How small can Gd³⁰⁺ be?

Gd³⁰⁺ (selenium-like gadolinium) has 34 electrons and a fixed nucleus, with H = Σᵢ(−½∇ᵢ² − 64/rᵢ) + W (continuum, nonrelativistic, atomic units), where W sums 1/rᵢⱼ over 561 pairs. What do bounds on energies prove about ⟨Σrᵢ⟩, ⟨Σrᵢ²⟩ and ⟨Σ1/rᵢ²⟩ in an exact ground state, of energy E?

Bounds are rounded outwards (lower ones down, upper ones up), as are the two percentages that pin ⟨Σ1/rᵢ²⟩. The gap and percentages come from the printed numbers.

The Hartree–Fock determinant [Ar] 3d¹⁰ 4s² 4p⁴ ³P gives E ≤ −10355. So for an observable A and any number t, a lower bound L on H + tA gives, in the ground state, t⟨A⟩ ≥ L − E ≥ L + 10355. Smearing the 34 electrons to Gaussians of width s lowers their repulsion, and their difference from a screening charge (charges q shaped like exp(−r²/a²)) has a positive Coulomb energy. Dropping that square gives Onsager's inequality W ≥ Σᵢu(rᵢ) − D, with u(r) = maxₛ[Σq erf(r/√(a² + s²))/r − 1/(√(2π)s)] and D = ΣΣqq′/√(π(a² + a′²)). That leaves independent electrons, whose lowest levels we add up. At t = 0, (q, a) = (1.7, 0.023), (5.9, 0.066), (17, 0.18), (9.3, 0.42) gives D ≤ 2493.63 (the unrounded sum of self-energies near 50.1, 210, 641, 82.2 and cross terms near 162, 180, 42.4, 590, 146, 390). At a few radii, with one term for each Gaussian and the smeared electron's self-energy last, adding the terms as rounded:

r | best s | u(r) | screened charge 64 − ru
0.01 | 0.016 | 66 + 97 + 106 + 25 − 25 = 269 | 61.3
0.02 | 0.018 | 57 + 95 + 106 + 25 − 22 = 261 | 58.8
0.05 | 0.027 | 32.4 + 80.1 + 102.8 + 24.8 − 14.8 = 225.3 | 52.7
0.1 | 0.042 | 16.9 + 54.8 + 94.5 + 24.4 − 9.5 = 181.1 | 45.9
0.2 | 0.071 | 8.5 + 29.4 + 72.8 + 22.9 − 5.6 = 128.0 | 38.4
0.5 | 0.19 | 3.40 + 11.79 + 33.77 + 16.27 − 2.10 = 63.13 | 32.4
1 | 0.42 | 1.70 + 5.89 + 16.97 + 9.14 − 0.95 = 32.75 | 31.3

Lower bounds on the filled levels of −½∇² − 64/r + u are 1s² −1793.10, 2s² −324.44, 2p⁶ −312.22, 3s² −103.24, 3p⁶ −97.67, 3d¹⁰ −87.15, 4s² −47.16, 4p⁴ −44.78, so E ≥ −8045.84 − 2493.63 ≥ −10540. That gap, 185 or 1.8% of the upper bound's size, gets divided by t, so t can't be small, while a large t distorts the atom.

The virial theorem puts the kinetic energy at T ≤ 10540. Hardy's inequality gives ⟨Σ1/rᵢ²⟩ ≤ 8T ≤ 84320. Filling oscillator shells, 2 × 1.5 + 6 × 2.5 + 12 × 3.5 + 14 × 4.5 = 123, gives ⟨Σrᵢ²⟩ ≥ 123²/2T ≥ 0.71. Filling hydrogenic ones gives ⟨Σ1/rᵢ⟩ ≤ 2√((2/2 + 8/8 + 18/18 + 6/32)T) ≤ 367, so ⟨Σrᵢ⟩ ≥ 34²/367 ≥ 3.14. Adding tA to the one-electron potential, and refitting the screening, gives, around the best t:

A | t | L | ⟨A⟩
Σ1/rᵢ² | −0.015 | −10880 | ≤ 35000
Σ1/rᵢ² | −0.03 | −11274 | ≤ 30634
Σ1/rᵢ² | −0.07 | −12768 | ≤ 34472
Σ1/rᵢ² | 0.02 | −10149 | ≥ 10300
Σ1/rᵢ² | 0.05 | −9660 | ≥ 13900
Σ1/rᵢ² | 0.1 | −9019 | ≥ 13360
Σrᵢ | 100 | −9800 | ≥ 5.55
Σrᵢ | 200 | −9132 | ≥ 6.11
Σrᵢ | 500 | −7394 | ≥ 5.92
Σrᵢ² | 200 | −10083 | ≥ 1.36
Σrᵢ² | 500 | −9623 | ≥ 1.46
Σrᵢ² | 1000 | −8990 | ≥ 1.36

With the term 500r², (q, a) = (1.7, 0.023), (5.3, 0.063), (18.4, 0.17), (8.7, 0.25) gives D ≤ 2973.35 and, per electron, the lower bounds 1s² −1769.57, 2s² −299.11, 2p⁶ −287.58, 3s² −60.08, 3p⁶ −56.56, 3d¹⁰ −51.14, 4f⁶ 30.72, so H + tA ≥ −6649.44 − 2973.35 ≥ −9623. Hence ⟨Σrᵢ²⟩ ≥ (−9623 + 10355)/500 ≥ 1.46. Compared with t = 0, this filling has 6 more in 4f, with 2 fewer in 4s and 4 fewer in 4p.

With the term 200r, (q, a) = (1.5, 0.022), (5.6, 0.062), (17.3, 0.17), (9.5, 0.26) gives D ≤ 2885.63 and, per electron, the lower bounds 1s² −1769.73, 2s² −288.44, 2p⁶ −278.62, 3s² −45.84, 3p⁶ −42.18, 3d¹⁰ −36.12, 4f⁶ 41.37, so H + tA ≥ −6245.80 − 2885.63 ≥ −9132. Hence ⟨Σrᵢ⟩ ≥ (−9132 + 10355)/200 ≥ 6.11.

The term −0.03/r² lowers the effective l of s states to √(¼ − 0.06) − ½ = −0.064. Then (q, a) = (1.7, 0.021), (6, 0.063), (17.4, 0.18), (8.9, 0.42) gives D ≤ 2569.23 and, per electron, the lower bounds 1s² −2071.38, 2s² −351.30, 2p⁶ −317.60, 3s² −108.63, 3p⁶ −98.36, 3d¹⁰ −86.92, 4s² −48.75, 4p⁴ −44.92, so H + tA ≥ −8704.76 − 2569.23 ≥ −11274. Hence ⟨Σ1/rᵢ²⟩ ≤ (−11274 + 10355)/(−0.03) ≤ 30634.

For comparison, per electron in the determinant's (not canonical) orbitals:

subshell | ⟨1/r²⟩ | ⟨r⟩ | ⟨r²⟩
1s | 8077 | 0.0237 | 0.000751
2s | 886 | 0.101 | 0.0119
2p | 295 | 0.0854 | 0.00884
3s | 196 | 0.256 | 0.0749
3p | 65.1 | 0.246 | 0.0697
3d | 37.0 | 0.218 | 0.0553
4s | 59.8 | 0.522 | 0.306
4p | 19.8 | 0.523 | 0.309
sum over all 34 | 21047 | 8.07 | 3.05

So ⟨Σ1/rᵢ²⟩, of which 1s supplies 77%, is pinned between 66% and 146% of the determinant's value. The bound on ⟨Σrᵢ⟩ reaches 76% (from T alone, 39%), and that on ⟨Σrᵢ²⟩, of which 4p supplies 41%, reaches 48% (from T alone, 23%). Neither gets an upper bound, since for t < 0 the energy is unbounded below.